Boundary terms in a cluster bound for the t–J model on the dimerized zigzag ladder at n = 1/2

Spin-½ electrons move on an infinite one-dimensional lattice with sites A and B in each cell, and the operators c are projected so that no site is doubly occupied. Each cell's bonds, with the far end's cell offset in brackets, are of three types:
  α (strong): A–B, with t = −1, J = 0.2
  β (weak): B–A(1), with t = −0.5, J = 0.05
  γ (second neighbours): A–A(1), B–B(1), with t = 0.5, J = 0.05
Each site has four bonds.

  H = Σ_bonds [−t T_ij + J(S_i·S_j − (1/4) n_i n_j)],

with T_ij = Σ_σ (c†_iσ c_jσ + h.c.), n_i = n_i↑ + n_i↓ and S_i the spin at i. There are n = 1/2 electrons per site, or 1 per cell, and e is the ground-state energy per site.

Take the cluster A0 B0 A1 B1 A2 B2 A3 B3, with sites numbered 1 to 8 in that order. Sites are named by position, so B1 is site B of cell 1. Which equalities between the means of equivalent operators raise its lower bound on e most, starting from equal weights?

Bounds are rounded outwards (lower ones down, upper ones up). Gaps and percentages come from the printed numbers.

Averaging a ground state over the lattice's symmetries keeps its energy and gives equivalent terms equal means. All sites are equivalent. So if a cluster operator h has the same total coefficient, for each type of term, as one cell of H − μ Σ n_i, then 2e − μ = ⟨h⟩, which is at least the lowest level λ of h over all sectors of particle number and Sᶻ. Each bound has its own best μ, and a cluster's means refer to a mixture of the lowest states of h with the right density. The cluster has the bonds α 12 34 56 78, β 23 45 67, γ 13 24 35 46 57 68. Equal weights give
  h = 0.25(T_12 + T_34 + T_56 + T_78) + (1/6)(T_23 + T_45 + T_67) − (1/6)(T_13 + T_24 + T_35 + T_46 + T_57 + T_68) + 0.05(S_1·S_2 + S_3·S_4 + S_5·S_6 + S_7·S_8) − 0.0125(n_1 n_2 + n_3 n_4 + n_5 n_6 + n_7 n_8) + (1/60)(S_1·S_3 + S_2·S_3 + S_2·S_4 + S_3·S_5 + S_4·S_5 + S_4·S_6 + S_5·S_7 + S_6·S_7 + S_6·S_8) − (1/240)(n_1 n_3 + n_2 n_3 + n_2 n_4 + n_3 n_5 + n_4 n_5 + n_4 n_6 + n_5 n_7 + n_6 n_7 + n_6 n_8) − μ[0.25(n_1 + n_2 + n_3 + n_4 + n_5 + n_6 + n_7 + n_8)],
and e ≥ −0.7555 at μ ≈ 0.00. The largest sector has 560 states. Some of the means that should agree are (uncertified)
  T_12 −0.752, T_34 −0.674;
  T_23 −0.554, T_45 −0.458;
  S_2·S_3 −0.155, S_4·S_5 −0.068;
  n_2 n_3 0.222, n_4 n_5 0.189;
  T_13 0.586, T_24 0.545, T_35 0.338;
  S_1·S_3 −0.120, S_2·S_4 −0.084, S_3·S_5 −0.028;
  n_1 n_3 0.193, n_2 n_4 0.182, n_3 n_5 0.215;
  n_1 0.507, n_2 0.511, n_3 0.511, n_4 0.471.

Upper bounds come from trial states. Uncorrelated sites, filled at random, have energy −7/640. A Fermi sea with one fixed spin direction on each site (a net spin of 0.25 per site) gives e ≤ −0.5317. Matrix-product states of bond dimension 16, 40 and 100 give e ≤ −0.6959, −0.6981 and −0.6984. A gap is the distance from a lower bound to −0.6984, relative to the energy −7/640 + 0.6984 ≈ 0.6875 gained over the uncorrelated sites.

If operators F and G are equivalent in the lattice, a multiple of F − G may be added to h, and the best one forces ⟨F⟩ = ⟨G⟩. Below, operators are averaged over the permutations generated by (1 8)(2 7)(3 6)(4 5). We write S_ij = ½ c†_i σ c_j + h.c. (σ being the Pauli matrices). For the five types of operator whose means disagree most, among simple ones on up to three orbitals, imposing just the most violated relation gives
  T_36 − T_14, with mean 0.337: e ≥ −0.7470;
  T_13 − T_35, with mean 0.248: e ≥ −0.7479;
  n_2 T_13 − n_4 T_35, with mean 0.198: e ≥ −0.7487;
  n_4 T_36 − n_3 T_14, with mean 0.186: e ≥ −0.7471;
  S_3·S_12 − S_4·S_56, with mean 0.181: e ≥ −0.7464.
Each step below makes such trials and keeps the best, reoptimizing all coefficients. An arrow is a translation, and ~ another symmetry.
step | F | G | their sites | ⟨F⟩, ⟨G⟩ before | both after | lower bound | its rise as a share of the starting gap
1 | S_3·S_12 | S_4·S_56 | A1 A0 B0 ~ B1 A2 B2 | 0.273, 0.092 | 0.184 | −0.7464 | 16%
2 | T_34 | T_12 | A1 B1 → A0 B0 | −0.670, −0.763 | −0.695 | −0.7400 | 11%
3 | T_13 | T_35 | A0 A1 → A1 A2 | 0.548, 0.377 | 0.454 | −0.7337 | 11%
4 | n_3 T_45 | n_1 T_23 | A1 B1 A2 → A0 B0 A1 | −0.216, −0.286 | −0.244 | −0.7318 | 3.3%
5 | T_45 | T_23 | B1 A2 → B0 A1 | −0.501, −0.521 | −0.513 | −0.7315 | 0.5%
6 | n_2 T_13 | n_4 T_35 | B0 A0 A1 → B1 A1 A2 | 0.212, 0.202 | 0.204 | −0.7314 | 0.2%
7 | n_4 T_13 | n_3 T_46 | B1 A0 A1 ~ A1 B1 B2 | 0.236, 0.228 | 0.232 | −0.7313 | 0.2%
8 | n_3 T_58 | n_1 T_36 | A1 A2 B3 → A0 A1 B2 | −0.178, −0.187 | −0.182 | −0.7312 | 0.2%
9 | n_3 T_25 | n_4 T_25 | A1 B0 A2 ~ B1 B0 A2 | −0.028, −0.035 | −0.032 | −0.7311 | 0.2%
10 | n_2 T_14 | n_3 T_14 | B0 A0 B1 ~ A1 A0 B1 | −0.106, −0.114 | −0.111 | −0.7311 | 0%
11 | S_2·S_15 | S_4·S_37 | B0 A0 A2 → B1 A1 A3 | −0.036, −0.040 | −0.038 | −0.7310 | 0.2%
12 | n_3 T_56 | n_1 T_34 | A1 A2 B2 → A0 A1 B1 | −0.346, −0.350 | −0.347 | −0.7310 | 0%

Steps 1, 4, 6, 7, 8, 9, 10, 11 and 12 bring in operators that h did not contain. Rounded to three decimals, the final certificate, at μ = 0, adds to h
  −0.007(S_3·S_12 − S_4·S_56) + 0.368(T_34 − T_12) + 0.084(T_13 − T_35) + 0.013(n_3 T_45 − n_1 T_23) + 0.11(T_45 − T_23) + 0.125(n_2 T_13 − n_4 T_35) + 0.03(n_4 T_13 − n_3 T_46) + 0.037(n_3 T_58 − n_1 T_36) + 0.05(n_3 T_25 − n_4 T_25) + 0.051(n_2 T_14 − n_3 T_14) + 0.036(S_2·S_15 − S_4·S_37) + 0.026(n_3 T_56 − n_1 T_34).
With 0, 1, 2, … electrons the lowest levels are about 0.00, −0.85, −1.33, −1.432, −1.462, −1.40, −1.30, −0.99, −0.24. The proved minimum gives e ≥ −1.4620/2 = −0.7310.

Optimizing the weights of H's terms imposes 15 relations and gives −0.7311. Whole families add to that:
family | more relations | lower bound | share of that gap closed
+ S_k·S_ij | 30 | −0.7307 | 1.2%
+ n_k T_ij | 30 | −0.7307 | 1.2%
+ n_k S_i·S_j | 30 | −0.7307 | 1.2%
+ n_k n_i n_j | 10 | −0.7310 | 0.3%
+ the families on up to two orbitals together | 6 | −0.7310 | 0.3%
+ the families on up to three orbitals together | 106 | −0.7307 | 1.2%
The single families' largest mismatches at the optimized weights are S_3·S_14 0.136 against S_2·S_14 0.126; n_2 T_14 −0.107 against n_3 T_14 −0.116; n_4 S_1·S_3 −0.008 against n_1 S_2·S_4 −0.010; n_1 n_2 n_4 0.048 against n_1 n_3 n_4 0.045.
The families S_i·S_j, n_i n_j and T_ij, with six relations in all, gain next to nothing alone and have no row. The last row took 3 s from a warm start, and the twelve chosen relations reach 99% of its gain over their starting point.

The gap 0.0323 of the best bound splits among the terms of H by the difference of their uncertified means:
term | coefficient per site | mean in the bound | in the best trial state | part of the gap
T_ij on α bonds | 0.5 | −0.697 | −0.720 | −0.012
S_i·S_j on α bonds | 0.1 | −0.098 | −0.088 | 0.001
T_ij on β bonds | 0.25 | −0.515 | −0.467 | 0.012
T_ij on γ bonds | −0.5 | 0.459 | 0.399 | 0.030
Five smaller terms, not listed, make up 0.001.

Result: −0.7307 ≤ e ≤ −0.6984, a gap of 4.7%. The lower bound comes from adding the family S_k·S_ij, by a separate certificate that is not shown. The best mean-field energy found, −0.5317, is too high by 0.1667 to 0.1990.